Slowest relaxation of a stirred mixture of 3 species

N particles react by
2A ⇌ 2B, k = 1 forward, 1 back
A + B ⇌ 2C, k = 1 forward, 1 back
A + C ⇌ B + C, k = 1 forward, 1 back
A + C ⇌ 2C, k = 1 forward, 1 back
2B ⇌ B + C, k = 1 forward, 1 back
B + C ⇌ 2C, k = 1 forward, 1 back
at rates k·nn′/N, or k·n(n − 1)/N for like reactants. Bound the master equation's least nonzero decay rate Δ, over all compositions, as N → ∞.

All bounds are rounded outwards (lower ones down, upper ones up). The percentage width comes from the printed bounds.

Write dp/dt = −Hp/N. Detailed balance holds at A:B:C = 1:1:1, so H is similar to a sum of positive terms hᵢⱼ, one for each pair of particles. Two particles: H = [[2,0,0,−2,0,0], [0,1,0,0,0,−2], [0,0,2,0,−1,−2], [−2,0,0,4,−1,0], [0,0,−1,−2,3,−2], [0,−1,−1,0,−1,6]] on AA,AB,AC,BB,BC,CC. So a pair term has norm at most 7.135.

Upper bounds. The fractions obey a′ = −2a² − ab − 2ac + 2b² + bc + 2c², b′ = 2a² − ab + ac − 3b² − bc + 2c², c′ = 2ab + ac + b² − 4c². Near an equilibrium, linear observables are eigenfunctions up to an error of order 1/√N, so each nonzero eigenvalue x of the linearized dynamics is at least Δ. Its matrix is minus the Jacobian. For example, by composition A:B:C,
1:1:1 has [[7,−4,−3], [−4,8,−4], [−3,−4,7]]/3, x(3x − 10)(x − 4) = 0, so Δ ≤ 10/3.

Lower bounds. H² sums products of pair terms that coincide (≥ 0), share one particle (T) or are disjoint (R ≥ 0). If T + tR ≥ κH for n particles and some fixed t, averaging over the n-subsets of N particles gives T + tR(n − 3)/(N − 3) ≥ κH(N − 2)/(n − 2). For large N the left side is at most H², so Δ ≥ κ/(n − 2). For n = 3, κ is the least generalized eigenvalue away from the zero mode. On the class of connected states on which H acts:
AAA,AAB,AAC,ABB,ABC,ACC,BBB,BBC,BCC,CCC: H = [[6,0,0,−2,0,0,0,0,0,0], [0,4,0,0,0,−2,−6,0,0,0], [0,0,6,0,−1,−2,0,−2,0,0], [−6,0,0,6,−1,0,0,0,−2,0], [0,0,−2,−2,6,−2,0,−2,−2,−6], [0,−2,−2,0,−1,10,0,0,−2,−6], [0,−2,0,0,0,0,12,−2,0,0], [0,0,−2,0,−1,0,−6,10,−4,0], [0,0,0,−2,−1,−2,0,−4,12,−6], [0,0,0,0,−1,−2,0,0,−2,18]], T = [[24,0,0,−12,0,0,0,0,4,0], [0,18,0,0,0,−14,−60,8,4,12], [0,0,24,0,−5,−16,12,−18,10,18], [−36,0,0,26,−5,4,0,6,−20,18], [0,0,−10,−10,28,0,6,−14,2,−78], [0,−14,−16,4,0,70,12,12,−24,−108], [0,−20,4,0,1,4,102,−30,6,0], [0,8,−18,6,−7,12,−90,84,−56,24], [12,4,10,−20,1,−24,18,−56,112,−114], [0,4,6,6,−13,−36,0,8,−38,228]], κ = 0.84597
So Δ ≥ 0.845.

Lower bounds on Δ as n grows. Knabe's version uses only the n-particle gap ε and the pair term's norm, and the other columns are κ/(n − 2):
n | largest matrix | gap ε of H ≥ | Knabe (ε − 7.135)/(n − 2) | t = 0 | t = 1 | t = 100 | seconds
3 | 10 | 2.216 | none | 0.845 | 0.845 | 0.845 | 0.02
4 | 15 | 4.637 | none | 1.03 | 1.49 | 3.286 | 0.03
5 | 21 | 7.901 | 0.255 | 1.15 | 2.04 | 3.313 | 0.03
7 | 36 | 16.95 | 1.963 | 1.29 | 2.59 | 3.3240 | 0.04
10 | 66 | 27.75 | 2.57 | 1.40 | 2.87 | 3.3282 | 0.05
15 | 136 | 44.71 | 2.89 | 1.49 | 3.05 | 3.3303 | 0.09
25 | 351 | 78.21 | 3.09 | 1.57 | 3.18 | 3.3317 | 0.6

So 3.3317 ≤ Δ ≤ 10/3, a width of 0.049% of the upper bound. A worst state (uncertified) at n = 25, t = 100 has mean composition 34:32:34%, against 33:33:33% (100% in all before rounding) for the best equilibrium above.